Spin conditions in density-matrix bounds: H₂AlB with Al–B at 3.5 Å, (4e, 6o)

The model geometry, chosen for the triplet, is planar C2v, with these bond lengths in Å: Al–B 2.08; each Al–H 1.59. Angle: H1–Al–H2 125°. From there Al–B is set to 3.5 Å, the pieces moving rigidly. H is the Coulomb Hamiltonian of 4 electrons in the 6 natural orbitals of a CASSCF/cc-pVDZ solution, averaged equally over ³B₁ and ¹A₁, with 8 inner orbitals (5 a₁, 1 b₁, 2 b₂) kept full. This finite model is defined by its integrals in double precision, and its lower bounds say nothing about the continuum.

Orbitals (C2v labels; main atomic weights; outer means beyond the valence shells):
1 (a₁): B 2s
2 (a₁): σ(Al–B); Al 3p 41%, B 2p 34%
3 (b₁): B 2pπ
4 (a₁): σ*(Al–B); B 2p 66%, Al 3p 18%
5 (b₂): B 2p
6 (b₁): outer B d

The determinant Φ with occupations |211000⟩ and unpaired spins up lies at −267.5347 hartree. E is H's lowest triplet eigenvalue, in millihartree (mEh) from there, and −E will be called the correlation energy. How much does each way of imposing the spin tighten the lower bound, and can the bounds order the triplet and the singlet of this H?

Energy bounds are rounded outwards (lower ones down, upper ones up). The gaps and percentages that follow come from the printed numbers, and are rounded up where marked ≤.

⟨H⟩ is linear in the one- and two-electron density matrices (the moments), so its minimum under conditions that every state obeys is a lower bound, here certified in interval arithmetic. The minimizing moments are called the optimum. With annihilators a, occupations n = a†a and their total N, ⟨B†B⟩ ≥ 0 for any linear combination B of monomials aa (D), a†a† (Q) or a†a (G). For aaa (T1) or a†aa (T2), the three-electron terms cancel in ⟨B†B + BB†⟩ ≥ 0. T2′ is ⟨B†B + CC†⟩ ≥ 0, where C is of type a†aa and B adds single annihilators to it.

Full CI (30 ³B₁ functions) gives a state Ψ with the leading weights |211000⟩ 0.861, |201100⟩ 0.076, |011020⟩ 0.022, |011200⟩ 0.014, |111100⟩ 0.010, |021100⟩ 0.0068 and occupations 1.892, 0.928, 0.995, 0.126, 0.052, 0.006. Ψ proves E ≤ −57.870 and is numerically exact, so a lower bound's gap to that is its own slack. The lowest singlet (¹A₁, led by |220000⟩ 0.748, |200200⟩ 0.095) is at most −74.015 and the lowest quintet (⁵A₂, led by |111010⟩ 0.921, |101110⟩ 0.077) is at most 71.0.

With only ⟨X(N − 4)⟩ = 0, for X = 1 or a†a, every spin is admitted, so the singlet caps the bound at −74.015. ⟨X(S_z − 1)⟩ = 0 admits every S ≥ 1. ⟨S²⟩ = 2 on spin-averaged moments admits mixtures, such as 2/3 singlet and 1/3 quintet (2/3×0 + 1/3×6 = 2). Those trial states give 2/3×(−74.015) + 1/3×71.0 ≈ −25.7, which is above E, so this mixture does no harm. One can also fix ⟨S²⟩ together with any S_z of the triplet. In the top component, S_z = 1, which is Ψ's and has 3 ↑ and 1 ↓ electrons, ⟨S₋S₊⟩ = 2 − 1×2 = 0, so ⟨XS₊⟩ = 0 as well.

Lower bounds on E, with gaps over the correlation energy:
imposed | moments | DQG | DQG+T1 | DQG+T1+T2′ | seconds | ⟨S²⟩ at DQG
no spin | 135 | −87.3 (51%) | −83.4 (44%) | −74.56 (29%) | 0.04/0.06/0.3 | 0.60
S², averaged | 135 | −76.65 (32%) | −70.88 (22%) | −60.82 (5.1%) | 0.04/0.06/0.2 | 2.00
S_z = 1 alone | 314 | −58.262 (0.68%) | −58.059 (0.33%) | −57.871 (≤ 0.0018%) | 0.1/0.2/1 | 2.00
S², S_z = 0 | 314 | −75.58 (31%) | −70.03 (21%) | −59.458 (2.7%) | 0.09/0.2/1.1 | 2.00
S², S_z = 1, S₊ | 314 | −58.212 (0.59%) | −58.039 (0.29%) | −57.871 (≤ 0.0018%) | 0.2/0.3/1.3 | 2.00

The top component closes 98% of the averaged DQG gap. In a true triplet, the projection theorem gives that component's n↑, n↓ = n/2 ± 1/2 ⟨s·S⟩ for an orbital with occupation n and spin s. At the DQG optima (uncertified):
orbital | n↑, n↓ in Ψ | top component | averaged n | averaged ⟨s·S⟩ | implied n↑, n↓
1 | 0.954, 0.939 | 0.954, 0.938 | 1.792 | 0.076 | 0.934, 0.858
2 | 0.911, 0.016 | 0.912, 0.017 | 1.064 | 0.838 | 0.951, 0.113
3 | 0.994, 0.001 | 0.992, 0.001 | 0.846 | 0.924 | 0.885, −0.039
4 | 0.110, 0.016 | 0.110, 0.016 | 0.161 | 0.072 | 0.117, 0.045
5 | 0.026, 0.026 | 0.028, 0.026 | 0.129 | 0.092 | 0.111, 0.019
6 | 0.005, 0.001 | 0.005, 0.002 | 0.008 | −0.002 | 0.003, 0.005
No triplet has n₃↓ = −0.039.

Even in the top component, the DQG optimum violates T1, for example on orbitals 1 [B 2s], 2 [σ(Al–B)], 3 [B 2pπ], 4 [σ*(Al–B)], 5 [B 2p] and 6 [outer B d]. Take B₁ = a₆↑a₅↑a₁↑, B₂ = a₅↑a₃↑a₂↑ and B₃ = a₅↑a₄↑a₃↑ (braces are anticommutators).
rounded mean of | Ψ | DQG
{B₁†, B₁} = n₁↑n₅↑n₆↑ + (1−n₁↑)(1−n₅↑)(1−n₆↑) = 1 − n₁↑ − n₅↑ − n₆↑ + n₁↑n₅↑ + n₁↑n₆↑ + n₅↑n₆↑ | 0.0216 | 0.0222
{B₂†, B₂} = n₂↑n₃↑n₅↑ + (1−n₂↑)(1−n₃↑)(1−n₅↑) | 0.0222 | 0.0208
{B₃†, B₃} = n₃↑n₄↑n₅↑ + (1−n₃↑)(1−n₄↑)(1−n₅↑) | 0.0057 | 0.0046
{B₁†, B₂} = −[n₅↑ + (1−n₅↑)]a†₁↑a†₆↑a₃↑a₂↑ = −a†₁↑a†₆↑a₃↑a₂↑ | 0.0031 | 0.0040
{B₁†, B₃} = −[n₅↑ + (1−n₅↑)]a†₁↑a†₆↑a₄↑a₃↑ = −a†₁↑a†₆↑a₄↑a₃↑ | −0.0076 | −0.0076
{B₂†, B₃} = −[n₃↑n₅↑ − (1−n₃↑)(1−n₅↑)]a†₂↑a₄↑ = (1 − n₃↑ − n₅↑)a†₂↑a₄↑ | 0.0063 | 0.0068
For B = B₁ − B₂ + 2B₃, the last column gives ⟨B†B + BB†⟩ = 0.0222 + 0.0208 + 4×0.0046 − 2×0.0040 − 4×0.0076 − 4×0.0068 = −0.0042, against 0.0048 in Ψ. Alone, this 3×3 block gives E ≥ −58.177, closing 10% of the gap.

There too, the DQG optimum violates T2, for example on orbitals 3 [B 2pπ] and 5 [B 2p]. For B = a†₅↓a₅↑a₃↑, {B†, B} = n₃↑n₅↑(1−n₅↓) + (1−n₃↑)(1−n₅↑)n₅↓ = n₅↓ + n₃↑n₅↑ − n₃↑n₅↓ − n₅↑n₅↓ has the rounded mean 0.0000 in Ψ, but −0.0010 in that optimum. Alone, this inequality gives E ≥ −58.197, closing 4.4% of the gap.

With averaged moments, the DQG optimum violates T1, for example on orbitals 1 [B 2s], 3 [B 2pπ] and 5 [B 2p]. Take B₁ = a₅↑a₃↑a₁↓ and B₂ = a₅↑a₃↓a₁↑.
rounded mean of | averaged Ψ | DQG
{B₁†, B₁} = n₁↓n₃↑n₅↑ + (1−n₁↓)(1−n₃↑)(1−n₅↑) = 1 − n₁↓ − n₃↑ − n₅↑ + n₁↓n₃↑ + n₁↓n₅↑ + n₃↑n₅↑ | 0.015 | 0.003
{B₂†, B₂} = n₁↑n₃↓n₅↑ + (1−n₁↑)(1−n₃↓)(1−n₅↑) | 0.015 | −0.007
{B₁†, B₂} = [n₅↑ + (1−n₅↑)]a†₁↓a†₃↑a₃↓a₁↑ = a†₁↓a†₃↑a₃↓a₁↑ | 0.002 | 0.028
The last column's −0.007 for B₂ is already impossible, and the cross term makes it worse. For B = B₁ − B₂, ⟨B†B + BB†⟩ = 0.003 − 0.007 − 2×0.028 = −0.060, against 0.026 in the averaged Ψ.

The singlet is bounded with averaged moments and ⟨S²⟩ = 0. With the top component's bounds and the two trial energies, that encloses its height above the triplet.
conditions | singlet ≥ | at least | at most
DQG | −81.75 | −81.75 − (−57.870) = −23.880 | −74.015 − (−58.212) = −15.803
DQG+T1 | −79.96 | −79.96 − (−57.870) = −22.090 | −74.015 − (−58.039) = −15.976
DQG+T1+T2′ | −74.234 | −74.234 − (−57.870) = −16.364 | −74.015 − (−57.871) = −16.144
DQG proves that the singlet is the lower of the two in these orbitals, and the last rung pins the splitting to a width of 0.220, or 1.4% of the trial energies' difference.